Delsarte–Yudin and Cohn–Woo three-point bounds for 22 particles on the sphere S³ with the Riesz repulsion 1/r⁶

N = 22 classical particles lie on the unit sphere in ℝ⁴, and r is the chord between two. The energy E sums 1/r⁶ over all 231 pairs, and E₀ is its minimum.

Bounds are rounded outwards (lower ones down, upper ones up). The percentages that pairs and triples leave or close come from the printed bounds, and shares of the slack are rounded so that they add up.

With t = x·y = 1 − r²/2, a pair has f(t) = 1/(2 − 2t)³. The zonal polynomials of S³ are P₁ = t, P₂ = (4t² − 1)/3, P₃ = 2t³ − t, P₄ = (16t⁴ − 12t² + 1)/5, P₅ = (16t⁵ − 16t³ + 3t)/3, P₆ = (64t⁶ − 80t⁴ + 24t² − 1)/7, … By the addition theorem, each structure factor S_k = 1 + (1/11) Σ_pairs P_k(t) is a sum of squares. For h = Σ c_k P_k,
E = 242 c₀ − 11 h(1) + Σ_pairs (f − h) + 11 Σ_(k≥1) c_k S_k,
so E₀ ≥ 242 c₀ − 11 h(1) if h ≤ f and c₁, c₂, … ≥ 0.

Where should h touch f? The uniform moments are ⟨t^j⟩ = 0, 1/4, 0, 1/8, 0, 5/64, … If S₁ to S_m vanished, a particle's 21 partners would have Σ t^j = 22⟨t^j⟩ − 1 = −1, 9/2, −1, 7/4, −1, 23/32, … up to j = m. Rule m, the Gauss or Radau quadrature for these sums, puts w partners at each root t of a polynomial. As f's derivatives are nonnegative, its Hermite interpolant there is an h ≤ f. Each has c_k ≥ 0, and proves E₀ ≥ 11 Σ w f. The last column is the rule's own 1 + Σ w P_(m+1)(t), which no real configuration can make negative. All entries are calculated from the unrounded t and w.
m | polynomial | t (w) | f(t) | lower bound | S_(m+1)
1 | 21t + 1 | −1/21 (21) | 0.1087 | 25.1 | −5.9
2 | (t + 1)(40t − 7) | −1 (3.98), 7/40 (17.02) | 0.01563, 0.2226 | 42.3 | −5.8
3 | 34t² + 6t − 7 | −0.550 (9.58), 0.374 (11.42) | 0.03354, 0.5096 | 67.5 | −2.1
4 | (t + 1)(42t² − 2t − 7) | −1 (1.19), −0.385 (10.25), 0.433 (9.56) | 0.01563, 0.04704, 0.6848 | 77.52 | −0.70
5 | 8t³ + 6t² − 2t − 1 | −0.872 (2.23), −0.322 (9.65), 0.445 (9.12) | 0.01904, 0.05407, 0.7297 | 79.39 | 3.1
At m = 6, the rule has a root outside (−1, 1). Rule 5 has S₇ = 2.8, S₈ = −1.2, S₉ = 0.55, S₁₀ = 1.3, S₁₁ = 1.0. Imposing S_k ≥ 0 up to k = 20 gives 79.75.

For an explicit h of degree 5, round the nodes to −0.85, −0.85, −0.3, −0.3, 0.45, 0.45 (doubled where h is tangent). Calculated unrounded and shown to 4 decimals, f's divided differences are
order 0: 0.0197, 0.0197, 0.0569, 0.0569, 0.7513, 0.7513
order 1: 0.032, 0.0676, 0.1313, 0.9259, 4.0981
order 2: 0.0646, 0.1159, 1.0595, 4.2296
order 3: 0.0933, 0.7258, 4.2268
order 4: 0.4866, 2.6931
order 5: 1.6973
h = 0.0197 + 0.032(t + 0.85) + 0.0646(t + 0.85)² + 0.0933(t + 0.85)²(t + 0.3) + 0.4866(t + 0.85)²(t + 0.3)² + 1.6973(t + 0.85)²(t + 0.3)²(t − 0.45)
= 0.0958 + 0.2046t + 0.7386t² + 2.566t³ + 3.6266t⁴ + 1.6973t⁵
= 0.7338 + 2.018 P₁ + 2.5939 P₂ + 2.1317 P₃ + 1.1333 P₄ + 0.3182 P₅.
Here f − h = (t + 0.85)²(t + 0.3)²(t − 0.45)² f⁽⁶⁾(ξ)/720 ≥ 0, h(1) = 8.9289 and E₀ ≥ 79.3.

Could real particles follow rule 5? Call its shells A, B, C. The polynomials ℓ_a = Σ ℓ_ak P_k that are 1 on shell a and 0 on the others are 0.1473 − 0.1689 P₁ + 1.0354 P₂, 0.3268 − 1.014 P₁ − 1.778 P₂, 0.5259 + 1.1828 P₁ + 0.7426 P₂. Sums of their products would be uniform averages, so a pair in shell c, at t, would carry 22 Σ ℓ_ak ℓ_bk P_k(t)/n_k − ℓ_a(1)δ_bc − ℓ_b(1)δ_ac triangles with the other sides a and b, where n_k = 1, 4, 9 counts harmonics. The table uses the unrounded t and ℓ, and takes each triangle on one of its sides.
ab on c | Gram determinant | count
AA on A | −2.61 | 0.098
AB on A | −1.116 | −0.363
AC on A | −0.043 | 1.492
BB on A | −0.15 | 2.681
BC on A | 0.188 | 7.336
CC on A | −0.501 | 0.29
BB on B | 0.621 | 3.952
BC on B | 0.687 | 4.084
CC on B | 0.373 | 3.342
CC on C | 0.583 | 4.509
The count is negative for AB on A. The count is positive, although a negative determinant forbids the triangle, for AA on A, AC on A, BB on A and CC on A.

For three distinct particles x, y, z let u = x·y, v = x·z, p = y·z − uv and q = (1 − u²)(1 − v²). The zonal polynomials of the azimuths about x become Q₀ = 1, Q₁ = p, Q₂ = (3p² − q)/2, Q₃ = (5p³ − 3pq)/2, Q₄ = (35p⁴ − 30p²q + 3q²)/8, Q₅ = (63p⁵ − 70p³q + 15pq²)/8, … Averaged over triples, M_k[i, j] = 20⟨u^i v^j Q_k⟩ + ⟨u^(i+j) (1 − u²)^k⟩ is positive semidefinite, by the same addition theorem, and the Gram determinant requires q ≥ p². A semidefinite program adds this up to total degree D, and interval arithmetic verifies its bound.
D | moments | nearest shells t (w) with w > 0.06, uncertified | lower bound | seconds
10 | 66 | …, −0.92 (0.9), −0.47 (6.4), −0.16 (4.5), 0.43 (5), 0.47 (3.8) | 80.43 | 0.4
12 | 101 | …, −0.53 (3.5), −0.32 (5.4), −0.05 (2.1), 0.42 (4.7), 0.49 (4) | 81.19 | 0.9
14 | 146 | …, −0.39 (5.3), −0.15 (3.1), 0.17 (0.9), 0.45 (7.5), 0.52 (0.8) | 81.45 | 2.9
16 | 203 | …, −0.46 (6), −0.22 (3.2), 0.02 (1.6), 0.37 (1.8), 0.47 (6.7) | 81.74 | 41

The best of 1000 numerical descents has, numerically, 4 kinds of site (8 + 8 + 4 + 2), with t from −1 to 0.547. Its verified energy gives 81.74 ≤ E₀ ≤ 83.55. Pairs alone leave 4.5% of the upper bound. Triples close 17.9% of that at D = 10, 37.9% at D = 12, 44.7% at D = 14 and 52.4% at D = 16, leaving 2.2%.

At D = 12 the gain over pairs (uncertified) falls to 91% without M₀, 5% without M₁, 54% without M₂, 68% without M₃ and 86% without M₄. It stays above 95% without any one of q ≥ p² and M₅. These tests don't cover the other constraints. At D = 16, S₁ to S₉ are 0.00037, 0.00052, 0.00022, 0.0057, 0.16, 3.4, 1.2, 0.69, 0.15 in the relaxed optimum and 0, 0.0011, 9.5×10⁻⁶, 0.024, 0.24, 3.2, 1.3, 0.32, 0.32 in the trial. On the trial, the certificate's slack comes from penalized triangles (39%), M₄ (30%), M₃ (9%), M₂ (8%) and smaller terms (14%). No pair's slack can exceed the gap, so interval bounds on it show that a ground state has every r ≥ 0.6.